Entropy of a five-state model with exclusions on the square lattice

Each site of the infinite square lattice is in one of the states a, b, c, d, e. Nearest neighbours may not form the pairs ae, bc, bd, cc, dd, de or ee, in either order. All allowed configurations have weight 1. Bound κ = lim Z^(1/N), where Z sums these weights on a rectangle of N sites with free boundaries. The entropy per site is ln κ.

Bounds are rounded outwards (lower ones down, upper ones up). Gaps and percentages come from the printed numbers.

Let λₙ and μₙ be the growth factors of Z per row on an open strip and on a cylinder, with rows of n sites. Building Z column by column instead uses a matrix S that is symmetric, because the weights are mirror symmetric. Rayleigh's principle for S, with half of a strip as trial vector, gives κ^(n−m) ≥ λₙ/λₘ for odd m < n, and tr Sⁿ gives κⁿ ≤ μₙ for even n (Calkin–Wilf).

Each growth factor is the top eigenvalue of a transfer matrix T. Rows equivalent under spatial symmetry form one class. Entry (i, j) sums the weights of all rows of class j that can follow one of class i. Rows that are forbidden, or that nothing can follow, are left out.

Strip of 1, on a, b, c, d, e: T = [1 1 1 1 0; 1 1 0 0 1; 1 0 0 1 1; 1 0 1 0 0; 0 1 1 0 0] maps (34, 25, 23, 19, 16) to (101, 75, 69, 57, 48), so 101/34 ≤ λ₁ ≤ 48/16. Numerically, λ₁ ≈ 2.9885.
Strip of 2, on aa, ab, ac, ad, bb, be, cd, ce: T = [1 2 2 2 1 0 2 0; 1 2 1 1 1 1 0 1; 1 1 1 2 0 1 1 1; 1 1 2 1 0 0 1 0; 1 2 0 0 1 2 0 0; 0 1 1 0 1 1 0 1; 1 0 1 1 0 0 1 1; 0 1 1 0 0 1 1 1] maps (48, 38, 36, 31, 28, 21, 23, 20) to (332, 260, 248, 212, 194, 143, 158, 138), so 143/21 ≤ λ₂ ≤ 194/28. Numerically, λ₂ ≈ 6.8726. Closing it changes nothing, so μ₂ = λ₂.
Cylinder of 3, on aaa, aab, aac, aad, abb, acd, bbb, bbe: T = [1 3 3 3 3 6 1 0; 1 3 2 2 3 2 1 1; 1 2 2 3 1 4 0 1; 1 2 3 2 1 4 0 0; 1 3 1 1 3 0 1 2; 1 1 2 2 0 3 0 0; 1 3 0 0 3 0 1 3; 0 1 1 0 2 0 1 2] maps (59, 45, 41, 40, 36, 28, 31, 18) to (744, 569, 517, 500, 450, 350, 387, 225), so 387/31 ≤ μ₃ ≤ 569/45. Numerically, μ₃ ≈ 12.560.

Each eigenvalue lies between a Rayleigh quotient and the largest ratio (Tv)ᵢ/vᵢ of a positive vector (Collatz–Wielandt), and what follows uses those enclosures unrounded, or the exact values. The table takes the best m, and gives the least gap so far in ln κ over the entropy, Δ ≈ 0.858 per site. The time at n = 5 includes finding μ₅.
n | m | κ ≥ | κ ≤ | gap/Δ | time
2 | 1 | 2.2997 | 2.6216 | 15% | <0.01 s
3 | 1 | 2.3247 | – | 14% | <0.01 s
4 | 3 | 2.3547 | 2.3849 | 1.5% | 0.01 s
5 | 3 | 2.3558 | – | 1.4% | 0.05 s
6 | 5 | 2.3576 | 2.3630 | 0.27% | 0.5 s
7 | 5 | 2.3577 | – | 0.26% | 0.7 s
8 | 7 | 2.3579 | 2.3593 | 0.069% | 14 s

Parity matters here: μ₃^(1/3) = 2.325 is below κ. The trial vector may also weight the states a, b, c, d, e along each side of the strip: (9, 7, 7, 6, 5) lifts √(λ₃/λ₁) from 2.3247 to 2.3570, and (9, 7, 7, 6, 5) lifts √(λ₅/λ₃) from 2.3558 to 2.3579.

Altogether 0.85777 ≤ ln κ ≤ 0.85837. Averaging each interaction independently, like Pauling, gives κ ≈ 5 × (14/25)² = 1.5680, whose logarithm lies 48% of Δ below the lower bound.